Ten spin-½ electrons on Haldane's sphere at 2l = 9 with V₀, V₁, V₂ and V₃ repulsion, total spin 1

N = 10 spin-½ electrons share the 10 orbitals of one Landau level on a sphere, a finite shell with l = 9/2. That is the value 2l = N − 1 of the ferromagnetic ν = 1 state. With n_m the number of pairs of angular momentum 2l − m (spin triplets for odd m, singlets otherwise), and Haldane's pseudopotentials V_m as coefficients,
H = n₀ + 0.6 n₁ + 0.4 n₂ + 0.2 n₃.
Bound the lowest energy E with total spin S = 1.

After allowing for any numerical error, bounds are rounded outwards (lower ones down, upper ones up), and the certificate's constant down. Gaps come from the printed numbers.

The 10 numbers n_m ≥ 0 sum to 45, of which S(S + 1)/2 + 3N(N − 2)/8 = 31 are triplets. Spread evenly over the pair states they give 15.181, the mean energy of all 29,700 states with S = S_z = 1. The best S = 1 vector in 2,592 occupation states (0.5 s) gives E ≤ 12.934. Gaps to the upper bound are given as shares of the 2.247 gained below that mean.

Minimizing ⟨H⟩ over mean n_m, under conditions that every state obeys, bounds E from below. The rank-k density multipole has the square G_k = 10 + 2 Σ R_k(m) n_m ≥ 0, where the 6j symbol in R_k(m) = 10(−1)^m{9/2 9/2 9−m; 9/2 9/2 k} makes it a polynomial in x = (9 − m)(10 − m)/49.5 − 1: R₁ = x, R₂ = (99 x² + 2 x − 33)/64. The spin density gives G′_k = 30 + 2 (Σ_triplet − 3 Σ_singlet) R_k n_m ≥ 0.
With G₁ alone, the minimum 9.640 has n₁ = 8.6, n₃ = 22.4 and n₄ = 14, where R₁ ≈ 0.455, −0.152, −0.394 and G₁ = 0.
With G₁ and G₂ alone, the minimum 11.384 has n₁ = 740/39, n₄ = 14, n₅ = 126/13 and n₉ = 7/3, where R₂ ≈ −0.182, −0.288, 0.015, 1.000 and G₁ = G₂ = 0.
With G₁, …, G₄ alone, the minimum 11.569 has n₁ ≈ 18.10, n₃ = 32/9, n₄ = 14, n₅ = 70/13 and n₉ = 107/27, where R₄ ≈ −0.434, 0.382, −0.020, −0.408, 1.000 and G₁ = G₂ = G₄ = 0.
With G₁, …, G₅ alone, the minimum 12.163 has n₀ ≈ 5.60, n₁ ≈ 7.43, n₂ ≈ 0.782, n₃ ≈ 8.97, n₄ ≈ 7.62 and n₅ ≈ 14.60, where R₅ ≈ 0.042, −0.238, 0.438, −0.121, −0.395, 0.020 and G₁ = G₂ = G₄ = G₅ = 0.
Each row gives the bound, and the multipole that its minimum violates most (relative to its constant term), both from unrounded n_m.
conditions | E ≥ | gap | worst multipole | time
G_k, k ≤ 1 | 9.640 | 147% | G₂ = −23 | <1 ms
G_k, k ≤ 2 | 11.384 | 69% | G₅ = −14 | <1 ms
G_k, k ≤ 3 | 11.384 | 69% | G₅ = −14 | <1 ms
G_k, k ≤ 4 | 11.569 | 61% | G₅ = −18 | <1 ms
G_k, k ≤ 5 | 12.163 | 34% | G′₇ = −3.6 | <1 ms
G_k, k ≤ 6 | 12.163 | 34% | G′₇ = −3.6 | <1 ms
G_k, k ≤ 8 | 12.163 | 34% | G′₇ = −3.2 | 1 ms
all G_k, G′_k | 12.176 | 34% | all ≥ 0 | 2 ms

A rounded certificate for the full linear program subtracts
0.3141 G₁ + 0.1004 G₂ + 0.0213 G₄ + 0.0368 G₅ + 0.0032 G′₃ + 0.0114 G′₇ + 0.0167 (triplets − 31)
from H, leaving the constant −4.64630 and pair energies ≥ 0.37380. So E ≥ 45·0.37380 − 4.64630 ≥ 12.174. The best trial state's excess of 0.760 over that sits, by unrounded values, in G₂ (25%), G₅ (21%), G′₇ (18%), G₄ (13%), n₈ (8%) and G′₃ (8%), with the other 7% in smaller terms. The unrounded certificate, which isn't printed, proves the stronger 12.176.

For cubic O, O†O + OO† has no three-body part, so it constrains the n_m too. Its positivity for O = a†a†a† (T1: 22 blocks up to 3×3, 20 ms) gives 12.323 (gap 27%). Adding O = a†a†a (T2: 27 blocks up to 10×10, 70 ms) gives 12.631 (gap 13%). In all, 12.631 ≤ E ≤ 12.934, with the lower bound from the run with T2, whose own certificate isn't printed.

The mean n_m at each optimum, and the structure factor from all the unrounded n_m (uncertified):
m | x | spread evenly | linear program | + T1, T2 | best trial
0 | 0.82 | 4.84 | 3.37 | 1.21 | 2.19
1 | 0.45 | 11.71 | 11.06 | 14.14 | 12.26
2 | 0.13 | 3.82 | 1.49 | 3.09 | 3.85
3 | −0.15 | 8.96 | 7.88 | 8.51 | 9.24
4 | −0.39 | 2.80 | 8.70 | 5.59 | 4.18
5 | −0.60 | 6.20 | 9.10 | 5.10 | 6.05
6 | −0.76 | 1.78 | 0.44 | 2.78 | 2.51
7 | −0.88 | 3.44 | 2.96 | 2.81 | 2.92
8 | −0.96 | 0.76 | 0 | 1.33 | 1.26
9 | −1.00 | 0.69 | 0 | 0.43 | 0.54
G_k/10 for k = 1, …, 9, linear program: 0, 0, 1.65, 0, 0, 0.83, 1.09, 0.42, 0.53.
+ T1, T2: 0.00, 0.07, 0.33, 0.20, 0.20, 0.49, 0.82, 0.82, 0.89.
Best trial: 0.00, 0.19, 0.48, 0.45, 0.43, 0.56, 0.63, 0.65, 0.79.

The same conditions, spin by spin:
S | E ≥ | E ≤
0 | 12.619 | 12.976
1 | 12.631 | 12.934
2 | 12.655 | 12.885
3 | 12.691 | 12.833
4 | 12.739 | 12.811
5 | 12.799 | 12.801
No spin is excluded for the ground state. A Zeeman term −B S_z forces S = 5 when B > 0.062.